Casimir inequalities for the spin-3/2 Heisenberg two-leg ladder

Each cell n ∈ ℤ has spins aₙ and bₙ of length 3/2 (ħ = 1), and

H = Σₙ [2 (aₙ·aₙ₊₁ + bₙ·bₙ₊₁) − aₙ·bₙ].

Bound the ground-state energy per cell, e, in exact rationals by adding angular momenta.

Bounds and percentage ranges are rounded outwards (lower ends down, upper ends up). The gap and percentages come from the printed bounds.

Averaged over n, let x = ⟨aₙ·aₙ₊₁ + bₙ·bₙ₊₁⟩/2 and y = ⟨aₙ·bₙ⟩, so that e = 4x − y. A block here is two groups of spins, with one coupling inside each and one between them. The pairs in a group of total length A add up to [A(A + 1) − Σs(s + 1)]/2, and groups of lengths A ≥ B have a scalar product in [−B(A + 1), AB]. A block's lowest level, averaged over its images under the lattice's symmetries, is a linear inequality on the means, and a linear program combines these.

Single bonds give x ≥ −15/4 and y ≤ 9/4, so e ≥ −15 − 9/4 = −69/4 = −17.25.

Blocks of three spins:
- a₂·(a₁ + a₃) ≥ −3/2×(3 + 1), so x ≥ −3 (the last optimum had −15/4).
Then e = 4x − y ≥ −12 − 9/4 = −57/4 = −14.25. An optimal point is x = −3, y = 9/4. Such blocks of four, five or six gain nothing in x and y alone.

All two-group blocks of up to six among seven consecutive spins (ordered a₁, b₁, a₂, …), with 7 unknowns, stay at −57/4.

From above, take products of blocks in which two groups at full length are coupled to their least total spin. The projection theorem gives the moments, and a bond between blocks has their product. Periods of 1, 2, 3 and 4 cells were searched.
- Single spins, repeated every two cells: point a₁, b₁ up and a₂, b₂ down. Then x = −9/4 and y = 9/4, so e ≤ −45/4 = −11.25.
- Pairs: nothing lower was found.
- Up to five spins: nothing lower was found.

Numerically, locally translation-invariant density matrices on 6 spins certify e ≥ −13.433 (0.9 s for the best cluster tried), and a matrix-product state of bond dimension 32 certifies e ≤ −12.992 (2 s). The gap between the rational bounds −57/4 and −45/4 is 3.00, about 23% of |e| ≈ 12.992. By the numerical bounds, the rational lower bound's own error is 27 to 42% of that gap.

The matrix-product state has x = −2.749 and y = 1.997 (uncertified). Its excess over −57/4, which includes its own error, is the sum of each inequality's slack times its multiplier:

inequality | slack | multiplier | product
x ≥ −3 | 0.251 | 4 | 1.004
y ≤ 9/4 | 0.253 | 1 | 0.253

These products, from the rounded means, add up to 1.257.